Barta bounds for the 1sσ level of CH⁶⁺ at R = 0.4

An electron in ℝ³ has H = −½Δ − 6/r_A − 1/r_B in atomic units, with A and B fixed 0.4 apart. With ξ = (r_A+r_B)/0.4 and η = (r_B−r_A)/0.4, 1sσ is f(ξ)g(η), where f has no node and g has no node. We enclose its energy E without any integral.

Bounds are rounded outwards (lower ones down, upper ones up). Gaps come from the printed bounds.

The atomic ψ = exp(−6r_A) has Hψ/ψ = −18 − 1/r_B, which has no floor. With both cusps, exp(−6r_A − r_B) has Hψ/ψ = −37/2 − 6cos θ, where AB subtends θ at the electron, so −49/2 ≤ E ≤ −25/2.

For E = −(25/2)p², 2r_Ar_B(H−E) acts on fg as the sum of
X = −(ξ²−1)∂² − 2ξ∂ + p²(ξ²−1) − 2.8ξ and Y = −(1−η²)∂² + 2η∂ + p²(1−η²) − 2η.
X's lowest eigenvalue α and Y's lowest β grow with p and cancel at 1sσ, so α + β ≥ 0 at some p proves E ≥ −(25/2)p². By Barta's inequality they lie within the ranges of Xf/f and Yg/g for positive trial functions.

From below, take p = 1.3, t = (ξ−1)/(ξ+1) in [0,1), and f = (ξ+1)^(0.08) e^(−1.3ξ). Then Xf/f has the term (2.6×1.08 − 2.8)ξ ≥ 0.008, and the rest is −0.288 − 0.006t, which runs from −0.288 at t = 0 to −0.294 at 1. Adding the ξ term's 0.008, α ≥ −0.29.
Put g = exp(∫v dη) with v = 1 + 0.2η. Then Yg/g = 1.69 − 2η − 1.69η² − (1−η²)(1.2 + 0.4η + 0.04η²) + 2η(1 + 0.2η)
= 0.49 − 0.4η − 0.13η² + 0.4η³ + 0.04η⁴,
whose turning and end values are 0.400 at η = −1, 0.610 at −0.49, 0.292 at 0.66 and 0.400 at 1. So β ≥ 0.29, α + β ≥ 0, and E ≥ −(25/2)(1.3)² ≥ −21.13. Here and below, coefficients are shown rounded, but each step and value uses the exact ones.

From above, take p = 1.276, and f = (ξ+1)^(0.097) e^(−1.276ξ)h(t). Then Xf/f has the term (2.552×1.097 − 2.8)ξ ≤ −0.000456, and the rest is −0.3445 − 0.0094t − [t(1−t)²h″ + (1 − 6.91t + 0.806t²)h′]/h. Put h = exp(∫v dt) with v = 0.001. That makes the rest
−0.3455 − 0.0025t − 0.0008t² − (1×10⁻⁶)t³,
which runs from −0.3455 at t = 0 to −0.3488 at 1. Adding the ξ term's −0.000456, α ≤ −0.346.
Put g = exp(∫v dη) with v = 1.115 + 0.057η. Then Yg/g = 1.6282 − 2η − 1.6282η² − (1−η²)(1.3002 + 0.1271η + 0.0032η²) + 2η(1.115 + 0.057η)
= 0.3280 + 0.1029η − 0.2172η² + 0.1271η³ + 0.0032η⁴,
whose turning and end values are −0.1160 at η = −1, 0.3429 at 0.34, 0.3376 at 0.77 and 0.3440 at 1. So β ≤ 0.344, α + β ≤ −0.002, and E ≤ −(25/2)(1.276)² ≤ −20.35.

At p = 1.3, β's floor 0.29 becomes −1.60 without the coefficient 1 and 0.00 without the coefficient 0.2. Without (ξ+1)^(0.08), Xf/f would fall like −0.2ξ and give no bound.

Tuning p and the polynomials in the two exponents, of the listed degrees in t and η, gives these bounds on E. It starts from a fit to the finite-difference results below. The slack is how far the floors lie under α and β at the true p.
degrees | lower | upper | gap/(−E) | slack under α, β | time
0, 0 | −65.2 | −7.6 | 281% | 0.007, 2 | 4 ms
0, 1 | −24.6 | −20.1 | 22% | 0.007, 0.3 | 40 ms
1, 2 | −20.89 | −20.37 | 2.5% | 0.0001, 0.05 | 0.1 s
1, 3 | −20.550 | −20.451 | 0.48% | 0.0001, 0.009 | 0.1 s
2, 4 | −20.489 | −20.474 | 0.073% | 3×10⁻⁶, 0.001 | 0.1 s
3, 6 | −20.48072 | −20.48038 | 0.0017% | <10⁻⁶, 2×10⁻⁵ | 0.1 s
4, 8 | −20.480582 | −20.480560 | 0.00011% | <10⁻⁶, 1×10⁻⁶ | 0.1 s

Finite differences, uncertified, give E ≈ −20.4806 and α = −β ≈ −0.3350. At degree 2, the best Yg/g touches its floor at −1.00 (weight 0.13) and 0.71 (weight 0.87), the weights being the Lagrange multipliers of the search for the highest floor. As a distribution these have ⟨η⟩ = 0.49 and ⟨η²⟩ = 0.57, against the true 0.57 and 0.49.